A sum of squares for a multi-spin Ising model in a transverse field on a wheel with five spokes

Each site has a spin ½ with Pauli matrices X, Y, Z, and a string is a product of these. Enclose the lowest eigenvalue E₀ of
  H = 3Z₁Z₂Z₆ + 3Z₁Z₅Z₆ + 3Z₂Z₃Z₆ + 3Z₃Z₄Z₆ + 3Z₄Z₅Z₆ − 2X₁ − 2X₂ − 2X₃ − 2X₄ − 2X₅ − 4X₆

Bounds are rounded outwards (lower ones down, upper ones up). Unless stated otherwise, percentages come from the rounded numbers as printed.

Giving each term its own lowest eigenvalue, E₀ ≥ −29. The aim is to write the energy as a constant plus squares A†A, whose means cannot be negative. H is unchanged by the site permutations (1 2 3 4 5) and (1 2)(3 5). Average the ground state over the group that these generate, and write ≃ between operators that then have equal means. Then H ≃ 15Z₁Z₂Z₆ − 10X₁ − 4X₆. In A†A, two strings with real coefficients leave a cross term only if they commute, and a relative factor i reverses that. Take
  A₁ = 13 + 2Z₁Z₂Z₆ + 6Z₂Z₃Z₆ − 9X₂ + 2iZ₁Y₂Z₆ − 2iZ₂Z₃Y₆ + Z₁Z₃ − Z₂Z₃ − 2Z₂Z₄ + Z₃Z₄ − Z₁Z₅ − Z₁Z₂Z₄Z₅
    A₁†A₁ = 307 + 100Z₁Z₂Z₆ + 160Z₂Z₃Z₆ − 226X₂ + 50Z₁Z₃ − 30Z₂Z₃ − 52Z₂Z₄ + 30Z₃Z₄ − 22Z₁Z₅ − 22Z₁Z₂Z₄Z₅ − 8Z₁Z₃X₆ − 4Z₁Z₃Z₆ − 8Z₁Z₄Z₆ + 4Z₁Z₂Z₃Z₄Z₆ − 4Z₂Z₅Z₆ − 4Z₄Z₅Z₆ + 6Z₁X₂Z₃ − 24X₆ − 12Z₆ − 24Z₃Z₄Z₆ + 12Z₂Z₄Z₆ − 12Z₁Z₂Z₃Z₅Z₆ − 12Z₁Z₃Z₄Z₅Z₆ + 36Y₂Z₃Y₆ − 18X₂Z₃Z₄ + 18Z₁X₂Z₅ − 8Z₁X₂Z₃X₆ − 4Z₁X₂Z₃Z₆ − 8Z₁X₂Z₄Z₆ − 4X₂Z₄Z₅Z₆ − 2Z₁Z₂ − 4Z₁Z₂Z₃Z₄ + 2Z₁Z₄ − 2Z₃Z₅ − 2Z₂Z₃Z₄Z₅ ≃ 307 + 232Z₁Z₂Z₆ − 226X₁ − 2Z₁Z₃ − 24Z₁Z₂ − 28Z₁Z₂Z₃Z₄ − 8Z₁Z₃X₆ − 4Z₁Z₃Z₆ − 20Z₁Z₂Z₃Z₄Z₆ + 6Z₁X₂Z₃ − 24X₆ − 12Z₆ + 36Y₁Z₂Y₆ − 8Z₁X₂Z₃X₆ − 4Z₁X₂Z₃Z₆ − 8Z₁X₂Z₄Z₆ − 4Z₁Z₂X₄Z₆
  A₂ = 6 + 4Z₁Z₂Z₆ + 2Z₂Z₃Z₆ − 6X₆ + Z₆ + iY₄Z₅Z₆ + 2iZ₁Y₅Z₆ + 3iZ₃Z₄Y₆ + Z₃Z₄ + 2Z₁Z₂Z₄Z₅
    A₂†A₂ = 112 + 48Z₁Z₂Z₆ + 24Z₂Z₃Z₆ − 72X₆ + 12Z₆ + 12Z₃Z₄ + 24Z₁Z₂Z₄Z₅ + 16Z₁Z₃ + 8Z₁Z₂ + 24Z₁Z₂Z₃Z₄X₆ + 8Z₁Z₂Z₃Z₄Z₆ + 16Z₄Z₅Z₆ + 4Z₂Z₃ + 12Z₂Z₄X₆ + 4Z₂Z₄Z₆ + 8Z₁Z₃Z₄Z₅Z₆ − 12Y₄Z₅Y₆ − 24Z₁Y₅Y₆ + 38Z₃Z₄Z₆ − 6Z₃Z₄X₆ − 24Z₁Z₂Z₄Z₅X₆ + 4Z₁Z₂Z₄Z₅Z₆ + 6Z₃X₄Z₅X₆ + 2Z₃X₄Z₅Z₆ + 4Z₁Z₂X₄Z₆ + 8Z₂Z₄X₅Z₆ + 4Z₁Z₂Z₃Z₅ ≃ 112 + 126Z₁Z₂Z₆ − 72X₆ + 12Z₆ + 24Z₁Z₂ + 28Z₁Z₂Z₃Z₄ + 16Z₁Z₃ + 20Z₁Z₂Z₃Z₄Z₆ + 12Z₁Z₃X₆ + 4Z₁Z₃Z₆ − 36Y₁Z₂Y₆ − 6Z₁Z₂X₆ + 6Z₁X₂Z₃X₆ + 2Z₁X₂Z₃Z₆ + 4Z₁Z₂X₄Z₆ + 8Z₁X₂Z₄Z₆
Let W = A₁†A₁ + A₂†A₂, and compare it with the energy term by term:
operator | coefficient in W | in 24H
Z₁Z₂Z₆ | 232 + 126 = 358 | 360
X₁ | −226 | −240
X₆ | −24 − 72 = −96 | −96
Z₁Z₃ | −2 + 16 = 14 | 0
Z₁Z₂ | −24 + 24 = 0 | 0
Z₁Z₂Z₃Z₄ | −28 + 28 = 0 | 0
Z₁Z₃X₆ | −8 + 12 = 4 | 0
Z₁Z₃Z₆ | −4 + 4 = 0 | 0
Z₁Z₂Z₃Z₄Z₆ | −20 + 20 = 0 | 0
Z₁X₂Z₃ | 6 | 0
Z₆ | −12 + 12 = 0 | 0
Y₁Z₂Y₆ | 36 − 36 = 0 | 0
Z₁X₂Z₃X₆ | −8 + 6 = −2 | 0
Z₁X₂Z₃Z₆ | −4 + 2 = −2 | 0
Z₁X₂Z₄Z₆ | −8 + 8 = 0 | 0
Z₁Z₂X₄Z₆ | −4 + 4 = 0 | 0
Z₁Z₂X₆ | −6 | 0
1 | 307 + 112 = 419 | 0
So 24H ≃ W − 419 + 2Z₁Z₂Z₆ − 14X₁ − 14Z₁Z₃ − 4Z₁Z₃X₆ − 6Z₁X₂Z₃ + 2Z₁X₂Z₃X₆ + 2Z₁X₂Z₃Z₆ + 6Z₁Z₂X₆. As ⟨W⟩ ≥ 0 and no string's mean exceeds 1 in size, E₀ ≥ (−419 − 2 − 14 − 14 − 4 − 6 − 2 − 2 − 6)/24 = −469/24 ≥ −19.5417.

For an upper bound, take these blocks side by side (unnormalized, with Z = 1 on ↑):
  |↑⟩ + 5|↓⟩ on site 1, with ⟨X₁⟩ = 5/13, ⟨Z₁⟩ = −12/13
  |↑↓⟩ + |↓↑⟩ + 6|↓↓⟩ on sites 2 and 6, with ⟨X₂⟩ = ⟨X₆⟩ = 6/19, ⟨Z₆⟩ = −18/19, ⟨Z₂Z₆⟩ = 17/19
  |↑⟩ + 5|↓⟩ on site 3, with ⟨X₃⟩ = 5/13, ⟨Z₃⟩ = −12/13
  |↑↓⟩ + |↓↑⟩ + 6|↓↓⟩ on sites 4 and 5, with ⟨X₄⟩ = ⟨X₅⟩ = 6/19, ⟨Z₄⟩ = ⟨Z₅⟩ = −18/19, ⟨Z₄Z₅⟩ = 17/19
A term's mean is the product of its parts' means in the blocks. This gives ⟨H⟩ = 3·(−12/13)·(17/19) + 3·(−12/13)·(−18/19)·(−18/19) + 3·(17/19)·(−12/13) + 3·(−12/13)·(−18/19)·(−18/19) + 3·(17/19)·(−18/19) − 2·(5/13) − 2·(6/19) − 2·(5/13) − 2·(6/19) − 2·(6/19) − 4·(6/19) ≤ −17.1655.

Hence −19.5417 ≤ E₀ ≤ −17.1655, a gap of 14% of the trial energy's depth below the spectrum's mean (at 0). Numerically (uncertified) E₀ ≈ −17.8297, so the lower bound has 72% of the slack. Of the unrounded lower bound's slack in the ground state, in shares rounded to add up, the squares in turn hold 16%, 10%, and the leftover terms 74%.